Raising a lower bound a few operators at a time: 4 electrons in 4 orbitals of triplet cyanocarbene with its C2–C3–H angle at 115°

Triplet cyanocarbene (C₂HN, SMILES N#C[CH], with its heavy atoms numbered from the left), with its C2–C3–H angle set to 115°. Bond lengths in Å: C3–H 1.05. We keep 4 electrons in 4 localized ROHF/6-31G* orbitals of the triplet, and freeze the other 16. Filled in the mean field: 1 = σ(C3–H). Half filled: 2 = sp(C3), 3 = p(N) − p(C3). Empty: 4 = σ*(C3–H).

Let a_p and b_p remove an up and a down electron from orbital p, and E_pq = a_p†a_q + b_p†b_q. Then H = Σ h_pq E_pq + ½ Σ (pq|rs) (E_pq E_rs − δ_qr E_ps) is defined by these rounded integrals, with h_pq = h_qp and (pq|rs) = (qp|rs) = (rs|pq). Any others are set to zero. That can drop small repulsion integrals, apart from their mean field, which we add to h. With that and the rounding, this H is only a model of the active space. Energies are in millihartree.
h11 = −2330, h22 = −1814, h33 = −1670, h44 = −1345, h12 = −40, h14 = −189, h24 = −30
(11|11) = 707, (11|22) = 450, (11|33) = 434, (11|44) = 646, (22|22) = 580, (22|33) = 449, (22|44) = 442, (33|33) = 466, (33|44) = 418, (44|44) = 647
(12|12) = 38, (13|13) = 37, (14|14) = 149, (23|23) = 37, (24|24) = 35, (34|34) = 21
(11|12) = −20, (11|14) = 19, (11|24) = 42, (22|12) = 45, (22|14) = 96, (22|24) = −18, (33|12) = 14, (33|14) = 89, (33|24) = −13, (44|12) = −25, (44|14) = −11, (44|24) = 35
(12|14) = 33, (12|24) = 8, (13|23) = 18, (13|34) = 24, (14|24) = −28, (23|34) = 9

E₀ is the lowest energy of this finite-basis H for N↑ = 3 up and N↓ = 1 down electrons. Write u_p = a_p†a_p and d_p = b_p†b_p for the occupations. ⟨H⟩ is linear in the moments, the expectation values of normal-ordered products, which make up the reduced density matrices (RDMs). As H is real, we can take the state to be real, so that a product and its adjoint have the same moment. Minimizing ⟨H⟩ over all values of the moments that meet a chosen set of necessary conditions is a semidefinite program, and gives a lower bound (the variational 2-RDM method, or bootstrap).

The N-representability conditions that we impose are:
- Sum rules: ⟨(N↑ − 3)X⟩ = ⟨(N↓ − 1)X⟩ = 0, where X is 1, a_p†a_q or b_p†b_q.
- Products of occupations have the moments of some probability distribution over determinants. Any other moment has the box bounds ±0.5.
- The square O†O has ⟨O†O⟩ ≥ 0 for every real combination O of the operators in a chosen basis, so that their moment matrix ⟨A†B⟩ is positive semidefinite. It has a block for each way of changing N↑ and N↓: a†a (with b†b and 1), a†b, b†a, aa, ba, bb, a†a†, a†b†, b†b†, a, b, a† and b†. Complete blocks give the P (pair), Q (hole pair) and G (particle–hole) conditions.

This H is small enough to diagonalize, so we do that first. To make a trial state, we take the main kets of the exact lowest state, and optimize and round their amplitudes. This trial state, which we don't normalize, gives an upper bound. In its kets, pq creates the singlet pair a_p†b_q† + a_q†b_p†, pp creates a_p†b_p†, and a lone p creates a_p†.
ψ = 200|11 2 3⟩ − 16|44 2 3⟩ − 6|34 1 2⟩ − 5|22 3 4⟩ − 4|44 1 3⟩ + 2|12 3 4⟩ + 2|14 2 3⟩
Its energy is U ≈ −5346.931, and its correlation energy, counted from its first ket, is 14.9. The orbitals hold 1.98, 1.00, 1.00 and 0.02 electrons. By the gap we mean U minus the lower bound, and by a gain or loss a rise or fall of the lower bound. We also solve with complete blocks beforehand, and use that bound and E₀ to judge our progress and decide when to stop.

We start with these operators in the basis:
Complete blocks: a†a†, a†b†, b†b†
The bound is then −5439.5.

At each step we look for single operators or small groups that would rule out the current minimizer, and shortlist them, mainly by cheap estimates that use ψ. We try each candidate by solving again, and keep the one that raises the bound most per operator. Those that we show or work through are picked afterwards: the winner, and a sample that favours large gains and violations. Choices are made before rounding, and ties or very near ties are broken arbitrarily. Gains, losses and computed bounds follow from the rounded gaps, so a very small gain or loss shows as zero. Moments, matrix entries, weights and other diagnostics are each rounded from unrounded values, so they can disagree in the last digits, or show as zero when small. Numbers are computed in floating point unless they are called proved. Proved bounds are rounded outwards, and the windows between them come from the printed numbers, as do percentages. By the minimizer we mean the optimal moments, taken near their analytic centre if they aren't unique.

The dual solution is a certificate: it writes ⟨H⟩ as the bound plus nonnegative terms, such as weighted squares. A term's slack is its value in ψ, so the slacks add up to the gap and show where the bound, or ψ, falls short. In a tight certificate, an operator's square can therefore have a large weight only if the operator nearly annihilates ψ. A certificate's split into squares isn't unique, so squares that we quote in different places can come from different splits. If a square averages to −v at the minimizer, forcing it up to zero should raise the bound by about kv²/2, where k is its stiffness. A new operator often gains more than that, since it allows other squares too. One extra solve gives the stiffness of every square: 1/k = gᵀ(∇²Φ)⁻¹g, where g is the gradient of that average with respect to the independent moments, and Φ = −μ Σ log det is the interior-point solver's barrier, summed over the blocks and scalar inequalities, at the central path's point with μ = gap/200.

Step 1. The gap is 92.6. We try 12 candidates, and show 6.
Slack in each block or other part of the certificate, leaving out any that rounds to zero: determinants 4, a†b† 64, b†b† 25.
Terms with most slack, taking at most one from each block: the square of a1†b1† − 0.72 a1†b4† + 0.51 a4†b4† − 0.42 a4†b1† + … with weight 212 has 39; the square of b2†b3† + 0.93 b3†b4† − 0.66 b1†b3† with weight 8.4 has 16.
The off-diagonal moments that lower the minimizer's energy most, relative to ψ, are ⟨u1b2†b4⟩ = −0.44 (0.00 in ψ; coefficient 84 in ⟨H⟩, counting every term with this moment), ⟨b1†b4⟩ = 0.07 (−0.02 in ψ; coefficient −378 in ⟨H⟩) and ⟨a1†b1†b4a4⟩ = −0.19 (−0.08 in ψ; coefficient 298 in ⟨H⟩).
add | lowest eigenvector of the enlarged matrix | eigenvalue −v | eigenvector's square in ψ | k | kv²/2 | gain
d2, b2†b4 | 0.7 b2†b4 + 0.7 d2 | −0.43 | 0.006 | 470 | 43 | 16.2
b2†b4, d3 | 0.7 b2†b4 − 0.7 d3 | −0.47 | 0.004 | 500 | 55 | 18.9
d3, b4†b2 | 0.7 b4†b2 − 0.7 d3 | −0.47 | 0.001 | 500 | 55 | 17.9
a1†b4, a2†b4, a4†b2, a4†b4 | 0.7 a4†b4 + 0.6 a4†b2 − 0.3 a2†b4 + 0.3 a1†b4 | −0.55 | <0.001 | 700 | 106 | 63.1
b2a1, b4a1, b4a4 | 0.7 b4a1 + 0.6 b2a1 − 0.3 b4a4 | −0.50 | <0.001 | 590 | 74 | 45.0
b2b1, b4b1 | 0.7 b2b1 + 0.7 b4b1 | −0.50 | 0 | 500 | 63 | 18.9
We keep a1†b4, a2†b4, a4†b2 and a4†b4. Since a1†b4 takes an electron from the nearly empty σ*(C3–H), it nearly annihilates ψ, and its square averages to only 0.0063 there. The new certificate has a1†b4 in the square of a1†b4 − 0.26 a2†b4 + 0.18 a4†b4 + 0.05 a4†b2, with weight 569, and its cross terms with a1†b4 supply −55 of the coefficient −56 of ⟨a1†b2†b4a4⟩ in ⟨H⟩.

Step 2. The gap is 29.46. We try 12 candidates, and show 7.
Terms with most slack: the square of a1†b1† + 0.65 a2†b4† − 0.56 a1†b4† + 0.38 a3†b3† + … with weight 182 has 10; the square of a1†b4 − 0.55 a2†b4 + 0.05 a4†b2 + … with weight 511 has 4.2; the square of b1†b2† − 0.16 b2†b4† − 0.07 b1†b4† with weight 69 has 2.9.
Off the diagonal, the energy is lowered most by ⟨d2b1†b4⟩ = −0.14 (0.00 in ψ; coefficient 176 in ⟨H⟩), ⟨d2a1†a4⟩ = −0.11 (0.00 in ψ; coefficient 192 in ⟨H⟩) and ⟨a1†b1†b4a4⟩ = −0.14 (−0.08 in ψ; coefficient 298 in ⟨H⟩).
The minimizer has ⟨a1†b4†b2a4⟩ = 0.15 (0.00 in ψ; coefficient −56 in ⟨H⟩), ⟨d2⟩ = 0.02, ⟨d4⟩ = 0, ⟨u1d2⟩ = 0.01 and ⟨u4d4⟩ = 0. For O = a1†b2 + a4†b4,
⟨O†O⟩ = [⟨d2⟩ − ⟨u1d2⟩] + [⟨d4⟩ − ⟨u4d4⟩] − 2⟨a1†b4†b2a4⟩ = 0.01 + 0.00 − 0.30 = −0.29, against less than 0.001 in ψ.
Adding a1†b2 would give the enlarged matrix the lowest eigenvalue −0.18, whose eigenvector's square has stiffness 640, which suggests a gain of 10. It gains 9.80.
Other candidates:
add | eigenvector | −v | in ψ | k | kv²/2 | gain
a1†a4, b2†b4 | 0.7 b2†b4 − 0.7 a1†a4 | −0.14 | 0.007 | 2700 | 26 | 8.59
a2†b2 | 0.7 a2†b2 − 0.6 a4†b4 + 0.4 a4†b2 + 0.07 a1†b4 + … | −0.10 | 0.001 | 780 | 3.9 | 4.30
a4†b1 | 0.8 a1†b4 − 0.4 a2†b4 + 0.4 a4†b2 − 0.2 a4†b1 + … | −0.035 | 0.014 | 11000 | 6.7 | 14.02
b4a1, b2a4 | 0.7 b4a1 − 0.7 b2a4 | −0.14 | <0.001 | 2200 | 22 | 8.65
b2b1, b4b2 | 0.7 b2b1 − 0.7 b4b2 | −0.14 | 0 | 1900 | 19 | 6.62
b3b1, b4b3 | 0.7 b3b1 + 0.7 b4b3 | −0.14 | 0 | 1900 | 19 | 6.62
We keep a4†b1, which moves an electron from σ(C3–H) to σ*(C3–H) and flips its spin. To see why a1†b4 and a4†b1 go together, note that a1†b4|44 2 3⟩ = −a4†b1|11 2 3⟩. These kets have amplitudes −16 and 200 in ψ, so they cancel in a1†b4 − 0.08 a4†b1. Its square averages to 0 in ψ, against 0.0063 for a1†b4 alone. The new certificate has a4†b1 in the square of a1†b4 − 0.31 a2†b4 − 0.1 a4†b1 + 0.06 a4†b4 + …, with weight 888, and its cross terms with a4†b1 supply 179 of the coefficient 298 of ⟨a1†b1†b4a4⟩ in ⟨H⟩.

Step 3. The gap is 15.44. We try 13 candidates, and show 8.
Slack by part: determinants 0.1, a†b 0.4, a†b† 10.6, b†b† 4.3.
Terms with most slack: the square of a1†b4† − 0.93 a2†b4† − 0.59 a1†b1† − 0.4 a3†b3† + … with weight 175 has 5.9; the square of b1†b3† + 0.13 b3†b4† − 0.03 b2†b3† with weight 140 has 2.8.
(a) The minimizer has ⟨a3†b4†b3a4⟩ = −0.09 (0.00 in ψ; coefficient 42 in ⟨H⟩), ⟨d3⟩ = 0.00, ⟨d4⟩ = 0.01, ⟨u3d3⟩ = 0.00 and ⟨u4d4⟩ = 0.01. For O = a3†b3 − a4†b4,
⟨O†O⟩ = [⟨d3⟩ − ⟨u3d3⟩] + [⟨d4⟩ − ⟨u4d4⟩] + 2⟨a3†b4†b3a4⟩ = 0.000 + 0.000 − 0.180 = −0.180, against 0.002 in ψ.
Adding a3†b3 would give eigenvalue −0.10 and stiffness 640, so we expect 3.2. It gains 3.33.
(b) The minimizer has ⟨d2a1†a4⟩ = −0.10 (0.00 in ψ; coefficient 192 in ⟨H⟩), ⟨d2⟩ = 0.01, ⟨u1d2⟩ = 0.01 and ⟨u4d2⟩ = 0.01. For O = a1†b2 − a4†b2,
⟨O†O⟩ = [⟨d2⟩ − ⟨u1d2⟩] + [⟨d2⟩ − ⟨u4d2⟩] + 2⟨d2a1†a4⟩ = 0.000 + 0.000 − 0.200 = −0.200, against 0.001 in ψ.
Adding a1†b2 would give eigenvalue −0.11 and stiffness 780, so we expect 4.7. It gains 4.43.
(c) The minimizer has ⟨d2b1†b4⟩ = −0.12 (0.00 in ψ; coefficient 176 in ⟨H⟩), ⟨d1d2⟩ = 0 and ⟨d2d4⟩ = 0. For O = b1†b2 − b4†b2,
⟨O†O⟩ = [⟨d2⟩ − ⟨d1d2⟩] + [⟨d2⟩ − ⟨d2d4⟩] + 2⟨d2b1†b4⟩ = 0.01 + 0.01 − 0.24 = −0.22, against 0.001 in ψ.
Adding b1†b2 and b4†b2 would give eigenvalue −0.11 and stiffness 2500, so we expect 15. They gain 4.50.
Gains from other candidates: b1†b3 and b4†b3 → 4.51; b1†b4 and d2 → 4.42; b1†b4 and d3 → 4.43; a2†b1 → 1.44; b3b1 and b4b3 → 4.70.
We keep a1†b2, which moves an electron from sp(C3) to σ(C3–H) and flips its spin. Since a1†b2 puts an electron into the nearly full σ(C3–H), it nearly annihilates ψ, and its square averages to only 0.0006 there. The new certificate has a1†b2 in the square of a1†b4 − 0.37 a2†b4 + 0.34 a1†b2 − 0.1 a4†b1 + …, with weight 661, and its cross terms with a1†b2 supply 46 of the coefficient 66 of ⟨a1†b1†b2a4⟩ in ⟨H⟩.

Step 4. The gap is 11.01. We try 13 candidates, and show 7.
Slack by part: a†b 0.2, a†b† 6.5, b†b† 4.3.
Terms with most slack: the square of b1†b3† + 0.13 b3†b4† − 0.04 b2†b3† with weight 143 has 2.9; the square of a2†b4† + 0.5 a3†b3† + 0.23 a2†b1† + 0.17 a1†b1† + … with weight 330 has 2.5.
The minimizer has ⟨d3b1†b4⟩ = 0.11 (0.00 in ψ; coefficient 130 in ⟨H⟩), ⟨d1d3⟩ = 0 and ⟨d3d4⟩ = 0. For O = b3b1 + b4b3,
⟨O†O⟩ = ⟨d1d3⟩ + ⟨d3d4⟩ − 2⟨d3b1†b4⟩ = 0.00 + 0.00 − 0.22 = −0.22, against 0 in ψ.
Adding b3b1 and b4b3 would give eigenvalue −0.11 and stiffness 1600, so we expect 10. They gain 3.99.
Other candidates:
add | eigenvector | −v | in ψ | k | kv²/2 | gain
a3†a4, b1†b3, b4†b3 | 0.7 b4†b3 + 0.6 b1†b3 + 0.4 a3†a4 | −0.14 | 0.001 | 1400 | 14 | 5.39
b1†b2, b4†b2 | 0.7 b1†b2 − 0.7 b4†b2 | −0.10 | 0.001 | 2200 | 11 | 3.71
b1†b4, d2 | 0.7 b1†b4 + 0.7 d2 | −0.10 | 0.004 | 2100 | 11 | 3.68
a2†b1 | 0.7 a2†b1 − 0.5 a2†b4 + 0.3 a4†b4 + 0.2 a1†b4 + … | −0.0052 | 0.00027 | 14000 | 0.19 | 0.70
a2†b2 | 0.7 a2†b2 − 0.7 a4†b4 − 0.3 a4†b2 + 0.03 a4†b1 + … | −0.076 | 0.0021 | 310 | 0.90 | 2.06
a3†b3 | 0.7 a3†b3 − 0.6 a4†b4 − 0.4 a4†b2 − 0.04 a4†b1 + … | −0.10 | <0.001 | 490 | 2.5 | 2.96
We keep a3†b3, which flips the spin in p(N) − p(C3). Note that a3†b3|34 1 2⟩ = −a4†b1|11 2 3⟩. These kets have amplitudes −6 and 200 in ψ, so they cancel in a3†b3 − 0.03 a4†b1. Its square averages to 0 in ψ, against 0.00089 for a3†b3 alone. The new certificate has a3†b3 in the square of a3†b3 − 0.07 a2†b4 − 0.07 a1†b2 − 0.06 a4†b4 − 0.05 a4†b1 + …, with weight 285, and its cross terms with a3†b3 supply 32 of the coefficient 42 of ⟨a3†b4†b3a4⟩ in ⟨H⟩.

Step 5. The gap is 8.05. We try 12 candidates, and show 8.
Slack by part: a†b 0.4, a†b† 3.6, b†b† 4.1.
Terms with most slack: the square of b1†b3† + 0.12 b3†b4† − 0.04 b2†b3† with weight 159 has 2.9; the square of a2†b4† + 0.39 a3†b3† + 0.22 a2†b1† − 0.16 a2†b2† + … with weight 406 has 2.6.
(a) The minimizer has ⟨d3b1†b4⟩ = 0.11 (0.00 in ψ; coefficient 130 in ⟨H⟩), ⟨d1d3⟩ = 0 and ⟨d3d4⟩ = 0. For O = b3b1 + b4b3,
⟨O†O⟩ = ⟨d1d3⟩ + ⟨d3d4⟩ − 2⟨d3b1†b4⟩ = 0.00 + 0.00 − 0.22 = −0.22, against 0 in ψ.
Adding b3b1 and b4b3 would give eigenvalue −0.11 and stiffness 1800, so we expect 11, except that a gain can't exceed the gap. They gain 4.14.
(b) The minimizer has ⟨d2b1†b4⟩ = −0.11 (0.00 in ψ; coefficient 176 in ⟨H⟩), ⟨d2⟩ = 0.01, ⟨d4⟩ = 0.01 and ⟨d1d4⟩ = 0. For O = b1†b4 + d2,
⟨O†O⟩ = [⟨d4⟩ − ⟨d1d4⟩] + ⟨d2⟩ + 2⟨d2b1†b4⟩ = 0.01 + 0.01 − 0.22 = −0.20, against 0.008 in ψ.
Adding b1†b4 and d2 would give eigenvalue −0.10 and stiffness 2200, so we expect 11, except that a gain can't exceed the gap. They gain 3.88.
(c) The minimizer has ⟨a2†b4†b2a4⟩ = −0.057 (0.00 in ψ; coefficient 70 in ⟨H⟩), ⟨u2d2⟩ = 0.00 and ⟨u4d4⟩ = 0.01. For O = a2†b2 − a4†b4,
⟨O†O⟩ = [⟨d2⟩ − ⟨u2d2⟩] + [⟨d4⟩ − ⟨u4d4⟩] + 2⟨a2†b4†b2a4⟩ = 0.010 + 0.000 − 0.114 = −0.104, against 0.001 in ψ.
Adding a2†b2 would give eigenvalue −0.060 and stiffness 1200, so we expect 2.2. It gains 2.36.
Gains from other candidates: b1†b2 and b4†b2 → 3.95; b1†b3 and b4†b3 → 4.00; b1†b4 and d3 → 3.92; b2b1, b4b1 and b4b2 → 5.11; b2b1 and b4b2 → 4.14.
We keep a2†b2, which flips the spin in sp(C3). The new certificate has a2†b2 in the square of a3†b3 + 0.65 a2†b2 + 0.28 a2†b4 − 0.25 a4†b4 + …, with weight 209, and its cross terms with a2†b2 supply 68 of the coefficient 70 of ⟨a2†b4†b2a4⟩ in ⟨H⟩.

Step 6. The gap is 5.69. We try 12 candidates, and show 7.
Terms with most slack: the square of b1†b3† + 0.11 b3†b4† − 0.04 b2†b3† with weight 179 has 3.0; the square of a3†b3† + 0.16 a4†b1† + 0.13 a2†b2† + 0.13 a1†b1† + … with weight 309 has 1.3.
The minimizer has ⟨d2b1†b4⟩ = −0.11 (0.00 in ψ; coefficient 176 in ⟨H⟩), ⟨d1d2⟩ = 0 and ⟨d2d4⟩ = 0. For O = b2b1 − b4b2,
⟨O†O⟩ = ⟨d1d2⟩ + ⟨d2d4⟩ + 2⟨d2b1†b4⟩ = 0.00 + 0.00 − 0.22 = −0.22, against 0 in ψ.
Adding b2b1 and b4b2 would give eigenvalue −0.11 and stiffness 1900, so we expect 11, except that a gain can't exceed the gap. They gain 3.97.
Other candidates:
add | eigenvector | −v | in ψ | k | kv²/2 | gain
a3†a4, b1†b3, b4†b3 | 0.7 b4†b3 + 0.6 b1†b3 + 0.3 a3†a4 | −0.12 | 0.001 | 1400 | 10 | 4.65
b1†b2, b4†b2 | 0.7 b1†b2 − 0.7 b4†b2 | −0.10 | 0.001 | 2400 | 12 | 3.85
b1†b4, d2 | 0.7 d2 + 0.7 b1†b4 | −0.10 | 0.004 | 2300 | 12 | 3.76
b1†b4, d3 | 0.7 d3 − 0.7 b1†b4 | −0.10 | 0.004 | 2100 | 11 | 3.80
b2b1, b4b1, b4b2 | 0.7 b4b2 − 0.6 b2b1 + 0.3 b4b1 | −0.12 | 0 | 1300 | 9.4 | 4.87
b3b1, b4b3 | 0.7 b3b1 + 0.7 b4b3 | −0.11 | 0 | 1900 | 11 | 3.97
We keep b2b1 and b4b2. The new certificate has b2b1 in the square of b2b1 − 0.011 b4b2, with weight 2303, and its cross terms with b2b1 supply 49 of the coefficient 176 of ⟨d2b1†b4⟩ in ⟨H⟩.

Step 7. The gap is 1.718. We try 12 candidates, and show 7.
Slack by part: a†b 0.06, a†b† 1.07, b†b† 0.59.
Terms with most slack: the square of a3†b3† + 0.12 a1†b1† − 0.1 a4†b1† − 0.07 a1†b4† + … with weight 423 has 0.92; the square of b1†b4† + 0.32 b1†b2† + 0.06 b2†b4† with weight 98 has 0.41.
(a) The minimizer has ⟨a1†b1†b3a3⟩ = 0.004 (0.000 in ψ; coefficient 74 in ⟨H⟩). For A = a1†b3 and B = a3†b1,
⟨A†A⟩ = ⟨d3⟩ − ⟨u1d3⟩ = 0.0000
⟨A†B⟩ = −⟨a1†b1†b3a3⟩ = −0.0038, ⟨B†B⟩ = ⟨d1⟩ − ⟨u3d1⟩ = 0.001
So O = A + 0.9B has ⟨O†O⟩ = −0.0060, against 0 in ψ.
Adding a1†b3 and a3†b1 would give eigenvalue −0.0032 and stiffness 180000, so we expect 0.92. They gain 0.772, though neither helps alone.
(b) The minimizer has ⟨d4b1†b2⟩ = −0.07 (0.00 in ψ; coefficient 6 in ⟨H⟩), ⟨d1d4⟩ = 0 and ⟨d2d4⟩ = 0. For O = b4b1 + b4b2,
⟨O†O⟩ = ⟨d1d4⟩ + ⟨d2d4⟩ + 2⟨d4b1†b2⟩ = 0.000 + 0.000 − 0.140 = −0.140, against 0 in ψ.
Adding b4b1 would give eigenvalue −0.074 and stiffness 910, so we expect 2.5, except that a gain can't exceed the gap. It gains 0.901.
Gains from other candidates: a3†a4 and b4†b3 → 0.708; b1†b2 and d3 → 0.634; b1†b2, d3 and d4 → 0.635; b1†b3 and b2†b3 → 0.635; b3a3 and b4a4 → 0.745.
We keep b4b1, which takes a pair from σ(C3–H) and σ*(C3–H).

Step 8. The gap is 0.817. We try 12 candidates, and show 8.
Terms with most slack: the square of a3†b3† + 0.08 a2†b2† + 0.08 a1†b1† − 0.08 a4†b1† + … with weight 513 has 0.76.
The minimizer has ⟨a3†b3†b2a4⟩ = −0.015 (0.000 in ψ; coefficient 18 in ⟨H⟩), ⟨u3d3⟩ = 0 and ⟨u4d2⟩ = 0.001. For O = b3a3 + b2a4,
⟨O†O⟩ = ⟨u3d3⟩ + ⟨u4d2⟩ + 2⟨a3†b3†b2a4⟩ = 0.000 + 0.001 − 0.030 = −0.029, against 0.0007 in ψ.
Adding b3a3 and b2a4 would give eigenvalue −0.014 and stiffness 1000, so we expect 0.10. They gain 0.113.
Other candidates:
add | eigenvector | −v | in ψ | k | kv²/2 | gain
a3†a1, b1†b3 | 0.8 b1†b3 − 0.6 a3†a1 | −0.0015 | 0.00089 | 170000 | 0.19 | 0.171
a3†a4, b2†b3, b4†b3 | 0.7 a3†a4 + 0.7 b4†b3 + 0.3 b2†b3 | −0.036 | 0.0009 | 1200 | 0.78 | 0.724
a3†a4, b4†b3 | 0.7 b4†b3 + 0.7 a3†a4 | −0.033 | 0.0009 | 1100 | 0.60 | 0.608
a1†b3, a3†b1 | 0.8 a1†b3 + 0.6 a3†b1 | −0.0027 | 0 | 250000 | 0.91 | 0.720
a3†b2, a3†b4, a4†b3 | 0.7 a4†b3 − 0.6 a3†b4 − 0.3 a3†b2 | −0.039 | 0 | 1000 | 0.76 | 0.766
a3†b4, a4†b3 | 0.7 a3†b4 − 0.7 a4†b3 | −0.035 | 0 | 1100 | 0.67 | 0.651
b3a3, b4a4 | 0.7 b3a3 + 0.7 b4a4 | −0.032 | 0.0030 | 1100 | 0.56 | 0.633
We keep a1†b3 and a3†b1. The new certificate has a1†b3 in the square of a3†b1 + 0.91 a1†b3, with weight 232.

With 13 operators added, the bound is −5347.028 and the gap is 0.097. We stop here, because little is left to gain in this way.

To judge what completing one block would gain, we can add up kv²/2 over the negative eigenvectors that it would have at the last minimizer:
block | lowest eigenvalue | Σ kv²/2 | gain
a†a | −0.0086 | 0.27 | 0.053
a†b | −0.0094 | 0.24 | 0.053
b†a | 0.0001 | 0 | 0.000
aa | 0.0016 | 0 | 0.000
ba | −0.0093 | 0.093 | 0.053
bb | 0 | 0 | 0.000
Completing every block, which gives all of P, Q and G, would leave a gap of 0.044. Adding the T1 and T2 conditions as well, ⟨O†O + OO†⟩ ≥ 0 for every cubic O, would leave 0.044.

To see which of the first 7 choices still matter, we take each out of the final basis in turn:
operators | gain when added | loss if removed now
a1†b4, a2†b4, a4†b2, a4†b4 | 63.1 | 63.8
a4†b1 | 14.02 | 7.84
a1†b2 | 4.43 | 3.27
a3†b3 | 2.96 | 2.458
a2†b2 | 2.36 | 2.106
b2b1, b4b2 | 3.97 | 4.38
b4b1 | 0.901 | 0.849

For a proof in whole numbers, we take the conditions that we chose, and leave out operators or split blocks wherever that loses little. We then search for whole numbers near their sum-of-squares certificate for 100⟨H⟩, by lattice reduction and simulated annealing. Each Gram matrix Z below is given by its lower triangle. It is positive semidefinite, since in Gaussian elimination every pivot is positive, and so Σ Z_AB ⟨A†B⟩ ≥ 0.

a1†b4: 151425
a2†b4: −4049 79867
a4†b4: 11275 −4854 51234
a1†b2: 21435 −800 3309 27748
a3†b3: −2637 −8503 −1801 −244 24962
a2†b2: −730 1792 −3289 2432 6704 15235
a4†b1: −12356 2072 201 −2382 −903 −448 1128
a4†b2: 3183 −3328 −1815 −617 −797 654 −326 1105
Pivots: 151425, 79759, 50135, 24655, 23906, 12816, 0.02, 577

a3†b1: 23146
a1†b3: 21123 19366
Pivots: 23146, 89

b4b1: 598060
b2b1: 3100 598026
b4b2: 700 −2300 598022
Pivots: 598060, 598010, 598012

a3†a4†: 598037
a2†a3†: 3100 598028
a1†a3†: 2300 −700 598023
Pivots: 598037, 598012, 598013

a1†b4†: 82660
a4†b1†: 14900 40077
a2†b2†: 0 800 35667
a3†b3†: 2400 2400 3700 31803
a1†b1†: 1500 −6886 3800 24823 27965
a2†b1†: 3300 5500 7100 1800 −561 27806
a2†b4†: −5110 −2800 −1608 900 3300 9200 16216
a1†b2†: 24035 3300 8371 1800 600 3800 70 9567
a4†b4†: 1389 −1299 172 2100 2544 −728 −54 383 288
a4†b2†: 509 −226 154 900 918 352 211 197 85 39
Pivots: 82660, 37391, 35650, 31254, 6530, 25477, 10819, 0.51, 0.06, 0.13

a3†b1†: 45919
a2†b3†: 1800 22380
a3†b2†: 4000 10404 5066
a3†b4†: 8500 −7603 −2900 4527
a1†b3†: 3700 2839 1556 −237 637
a4†b3†: 1497 0 103 299 114 49
Pivots: 45919, 22309, 11, 128, 1.0, 0.009

Sum rules: (N↑ − 3)(600 a1†a2 + 17600 a1†a4 + 1800 a2†a4 − 5200 b1†b2 + 800 b1†b4 + 3200 b2†b4) + (N↓ − 1)(−2878 a1†a2 + 17572 a1†a4 − 2600 a2†a4 − 800 b1†b2 + 13000 b1†b4 − 4400 b2†b4)
Subtract the averages of all these from 100⟨H⟩. For example, these coefficients of 100⟨H⟩ split as follows:
⟨a1†a4⟩: −37800 = 4600 (a†a†) + 10372 (a†b†) − 52772 (sum rules)
⟨b1†b4⟩: −37800 = 402 (a†b) − 35802 (a†b†) − 2400 (sum rules)
⟨u2a1†a4⟩: 17600 = 17600 (sum rules)
⟨u3a1†a4⟩: 13000 = −4600 (a†a†) + 17600 (sum rules)
⟨a1†b1†b2a4⟩: 6600 = 4764 (a†b) + 1836 (a†b†)
⟨a1†b1†b4a4⟩: 29800 = 24712 (a†b) + 5088 (a†b†)
⟨u2b1†b4⟩: 19200 = 18400 (a†b†) + 800 (sum rules)
⟨u3b1†b4⟩: 17800 = 17000 (a†b†) + 800 (sum rules)
The part of the remainder that has only occupations is −2144754 + 485852⟨u1⟩ + 518697⟨u2⟩ + 1714403⟨u3⟩ + 503990⟨u4⟩ − 115507⟨d1⟩ − 175149⟨d2⟩ − 156459⟨d3⟩ − 313335⟨d4⟩ + 41200⟨u1u2⟩ − 558323⟨u1u3⟩ + 49700⟨u1u4⟩ + 42735⟨u1d1⟩ + 63181⟨u1d2⟩ + 62129⟨u1d3⟩ + 133365⟨u1d4⟩ − 556828⟨u2u3⟩ + 40700⟨u2u4⟩ + 17194⟨u2d1⟩ + 37568⟨u2d2⟩ + 22520⟨u2d3⟩ + 107851⟨u2d4⟩ − 558337⟨u3u4⟩ + 20627⟨u3d1⟩ + 39834⟨u3d2⟩ + 39759⟨u3d3⟩ + 37273⟨u3d4⟩ + 25651⟨u4d1⟩ + 45266⟨u4d2⟩ + 41751⟨u4d3⟩ + 115646⟨u4d4⟩ − 556826⟨d1d2⟩ + 39700⟨d1d3⟩ − 548360⟨d1d4⟩ + 41200⟨d2d3⟩ − 557322⟨d2d4⟩ + 39700⟨d3d4⟩.
Its lowest values on determinants are −534704 on u1u2u3d1, −534694 on u2u3u4d4, −534674 on u1u2u4d3, −534610 on u2u3u4d2, −534599 on u1u2u3d4 and −534558 on u2u3u4d3.
Every other moment cancels.
So E₀ ≥ −534704/100. The computed bound was −5347.028, so this shorter proof gives up 0.012.

With the trial state, we have proved −5347.040 ≤ E₀ ≤ −5346.931, a window of 0.109, or 0.73% of ψ's correlation energy. Our earlier diagonalization gave E₀ ≈ −5346.975, so the lower bound is off by 0.065 and the upper by 0.044.